Density-matrix bounds for dichlorine monoxide (Cl₂O) as Cl1–O–Cl2 bends, (4e, 4o)

The model geometry is C2v, with these bond lengths in Å: each Cl–O 1.71. Angle: Cl1–O–Cl2 112°. From there the angle Cl1–O–Cl2 is set to θ = 90°, 105°, 120°, 135°, 150°, 165° and 180°. At each point H is the Coulomb Hamiltonian of 4 electrons in the 4 natural orbitals of a ¹A₁ CASSCF/cc-pVDZ solution, with 19 inner orbitals (8 a₁, 2 a₂, 3 b₁, 6 b₂) kept full. This finite model is defined by its integrals in double precision, and its lower bounds say nothing about the continuum.

Orbitals at 105° (C2v labels; main atomic weights):
1 (b₂): σ(Cl–O); O 2p 52%, Cl 3p 47%
2 (a₁): σ(Cl–O); O 2p 60%, Cl 3p 37%
3 (a₁): σ*(Cl–O); Cl 3p 53%, O 2p 30%
4 (b₂): σ*(Cl–O); Cl 3p 50%, O 2p 42%

E(θ) is H's lowest singlet eigenvalue, in millihartree (mEh) from −993.708 hartree. The correlation energy will mean its depth below the restricted Hartree–Fock solution of H that is reached from Φ, the closed-shell determinant of these orbitals with most weight in that state. How do the lower bounds hold up along this path, and do MP2 or coupled cluster fall below them?

Energy bounds are rounded outwards (lower ones down, upper ones up), and MP2, CCSD and CCSD(T) energies towards E. The bounds' gaps, and the percentages that follow, come from the printed numbers.

⟨H⟩ is linear in the one- and two-electron density matrices (the moments), so its minimum under conditions that every state obeys is a lower bound, here certified in interval arithmetic. The minimizing moments are called the optimum. With annihilators a, occupations n = a†a and their total N, ⟨B†B⟩ ≥ 0 for any linear combination B of monomials aa (D), a†a† (Q) or a†a (G). For aaa (T1) or a†aa (T2), the three-electron terms cancel in ⟨B†B + BB†⟩ ≥ 0. The moments are spin-invariant, and obey the sum rules ⟨X(N − 4)⟩ = ⟨XS_z⟩ = 0 for X = 1 or a†a.

Full CI gives the trial state Ψ (¹A₁), which is numerically exact, so the gaps below are the lower bounds' own slack.
θ | natural occupations | weight of Φ | correlation energy | E ≤
90° | 1.94 1.94 0.06 0.06 | 0.94 | 82.3 | −49.959
105° | 1.94 1.94 0.06 0.06 | 0.94 | 80.4 | −80.391
120° | 1.94 1.94 0.07 0.05 | 0.94 | 79.5 | −79.485
135° | 1.95 1.93 0.07 0.05 | 0.94 | 79.5 | −61.852
150° | 1.95 1.92 0.08 0.05 | 0.94 | 79.8 | −33.376
165° | 1.95 1.92 0.09 0.05 | 0.94 | 78.0 | 2.292
180° | 1.96 1.96 0.05 0.03 | 0.96 | 61.3 | 38.110

Lower bounds, with each gap as a share of the correlation energy:
θ | DQ | DQG | DQG+T1 | DQG+T1+T2
90° | −225.6 (213%) | −53.03 (3.7%) | −50.942 (1.2%) | −50.355 (0.48%)
105° | −244.6 (204%) | −83.34 (3.7%) | −81.223 (1.0%) | −80.695 (0.38%)
120° | −236.8 (198%) | −82.36 (3.6%) | −80.197 (0.90%) | −79.710 (0.28%)
135° | −214.8 (192%) | −64.73 (3.6%) | −62.460 (0.76%) | −62.013 (0.20%)
150° | −183.4 (188%) | −36.27 (3.6%) | −33.890 (0.64%) | −33.483 (0.13%)
165° | −144.8 (189%) | −0.54 (3.6%) | 1.837 (0.58%) | 2.229 (0.081%)
180° | −91.6 (212%) | 35.73 (3.9%) | 37.667 (0.72%) | 38.044 (0.11%)
mean seconds | 0.01 | 0.02 | 0.02 | 0.04

Next is the DQG optimum, uncertified. An eigenvalue is the least value of a condition's mean square over B with coefficients of norm 1 (– if above −10⁻⁵).
θ | DQG gap | largest difference from Ψ's occupations | T1 eigenvalue | T2 eigenvalue | gap closed by T1
90° | 3.071 | 0.0050 | −0.0055 | −0.0098 | 68%
105° | 2.949 | 0.0053 | −0.0051 | −0.0091 | 72%
120° | 2.875 | 0.0060 | −0.0048 | −0.0085 | 75%
135° | 2.878 | 0.0071 | −0.0051 | −0.0093 | 79%
150° | 2.894 | 0.0079 | −0.0055 | −0.010 | 82%
165° | 2.832 | 0.0080 | −0.0060 | −0.010 | 84%
180° | 2.38 | 0.0044 | −0.0037 | −0.0065 | 81%

At 90°, where the DQG gap is largest in mEh, Ψ has the leading weights |2200⟩ 0.941, |1111⟩ 0.025, |2002⟩ 0.015 (digits are occupations of that point's natural orbitals, in order). The DQG optimum violates T1, for example on orbitals 1, 2 [σ(Cl–O)] and 3, 4 [σ*(Cl–O)]. Take B₁ = a₄↑a₂↓a₁↑ and B₂ = a₃↑a₁↓a₁↑ (braces are anticommutators).
rounded mean of | Ψ | DQG
{B₁†, B₁} = n₁↑n₂↓n₄↑ + (1−n₁↑)(1−n₂↓)(1−n₄↑) = 1 − n₁↑ − n₂↓ − n₄↑ + n₁↑n₂↓ + n₁↑n₄↑ + n₂↓n₄↑ | 0.017 | 0.014
{B₂†, B₂} = n₁↑n₁↓n₃↑ + (1−n₁↑)(1−n₁↓)(1−n₃↑) | 0.004 | 0.000
{B₁†, B₂} = [n₁↑ + (1−n₁↑)]a†₂↓a†₄↑a₃↑a₁↓ = a†₂↓a†₄↑a₃↑a₁↓ | −0.008 | −0.009
In the last column B₂ has a mean square of about zero, which by Cauchy–Schwarz leaves no room for such a cross term. For B = B₁ + 2B₂, ⟨B†B + BB†⟩ = 0.014 + 4×0.000 − 4×0.009 = −0.022, against 0.001 in Ψ. Alone, this 2×2 block gives E ≥ −52.74, closing 9.4% of the gap.

At 105°, Ψ has the leading weights |2200⟩ 0.942, |1111⟩ 0.025, |2020⟩ 0.015. The DQG optimum violates T1, for example on orbitals 1, 2 [σ(Cl–O)] and 3 [σ*(Cl–O)]. Take B₁ = a₃↑a₁↓a₁↑ and B₂ = a₃↑a₂↓a₂↑.
rounded mean of | Ψ | DQG
{B₁†, B₁} = n₁↑n₁↓n₃↑ + (1−n₁↑)(1−n₁↓)(1−n₃↑) = 1 − n₁↑ − n₁↓ − n₃↑ + n₁↑n₁↓ + n₁↑n₃↑ + n₁↓n₃↑ | 0.0280 | 0.0316
{B₂†, B₂} = n₂↑n₂↓n₃↑ + (1−n₂↑)(1−n₂↓)(1−n₃↑) | 0.0041 | −0.0004
{B₁†, B₂} = [n₃↑ + (1−n₃↑)]a†₁↑a†₁↓a₂↓a₂↑ = a†₁↑a†₁↓a₂↓a₂↑ | 0.0107 | 0.0117
The last column's −0.0004 for B₂ is already impossible, and the cross term makes it worse. For B = B₁ − 2B₂, ⟨B†B + BB†⟩ = 0.0316 − 4×0.0004 − 4×0.0117 = −0.0168, against 0.0016 in Ψ. Alone, this 2×2 block gives E ≥ −83.10, closing 8.1% of the gap.

At 180°, Ψ has the leading weights |2200⟩ 0.960, |1111⟩ 0.017, |2020⟩ 0.011. The DQG optimum violates T1, for example on orbitals 2 [on O] and 3, 4 [σ*(Cl–O)]. Take B₁ = a₄↑a₃↑a₂↓ and B₂ = a₄↓a₃↑a₂↑.
rounded mean of | Ψ | DQG
{B₁†, B₁} = n₂↓n₃↑n₄↑ + (1−n₂↓)(1−n₃↑)(1−n₄↑) = 1 − n₂↓ − n₃↑ − n₄↑ + n₂↓n₃↑ + n₂↓n₄↑ + n₃↑n₄↑ | 0.0031 | 0.0015
{B₂†, B₂} = n₂↑n₃↑n₄↓ + (1−n₂↑)(1−n₃↑)(1−n₄↓) | 0.0026 | 0.0001
{B₁†, B₂} = [n₃↑ + (1−n₃↑)]a†₂↓a†₄↑a₄↓a₂↑ = a†₂↓a†₄↑a₄↓a₂↑ | 0.0028 | 0.0035
In the last column the cross term's size exceeds the Cauchy–Schwarz limit √(0.0015×0.0001) = 0.0004. For B = B₁ − B₂, ⟨B†B + BB†⟩ = 0.0015 + 0.0001 − 2×0.0035 = −0.0054, against 0.0001 in Ψ. Alone, this 2×2 block gives E ≥ 35.96, closing 9.7% of the gap.

MP2, CCSD (iterated from the CISD amplitudes) and CCSD(T) are floating-point values for the same H, on the restricted Hartree–Fock solution that Φ relaxes to.
θ | HOMO–LUMO gap (hartree) | MP2 | CCSD | CCSD(T)
90° | 0.88 | −32.3 | −49.42 | −49.51
105° | 0.88 | −61.9 | −79.89 | −80.00
120° | 0.86 | −60.2 | −78.99 | −79.11
135° | 0.82 | −41.6 | −61.32 | −61.48
150° | 0.77 | −11.9 | −32.73 | −32.97
165° | 0.74 | 24.2 | 3.16 | 2.75
180° | 0.90 | 53.1 | 38.76 | 38.43
All the values shown lie above the upper bounds, and so above E.

One point's lower bound and another's upper bound enclose E(180°) − E(105°), which the trial energies put at 118.501.
conditions | at least | at most | width over that
DQG | 35.73 − (−80.391) = 116.121 | 38.110 − (−83.34) = 121.45 | 4.5%
DQG+T1 | 37.667 − (−80.391) = 118.058 | 38.110 − (−81.223) = 119.333 | 1.1%
DQG+T1+T2 | 38.044 − (−80.391) = 118.435 | 38.110 − (−80.695) = 118.805 | 0.31%
DQG+T1 proves that 105° is the lowest of these points in this orbital space, whereas DQG cannot rule out 120°.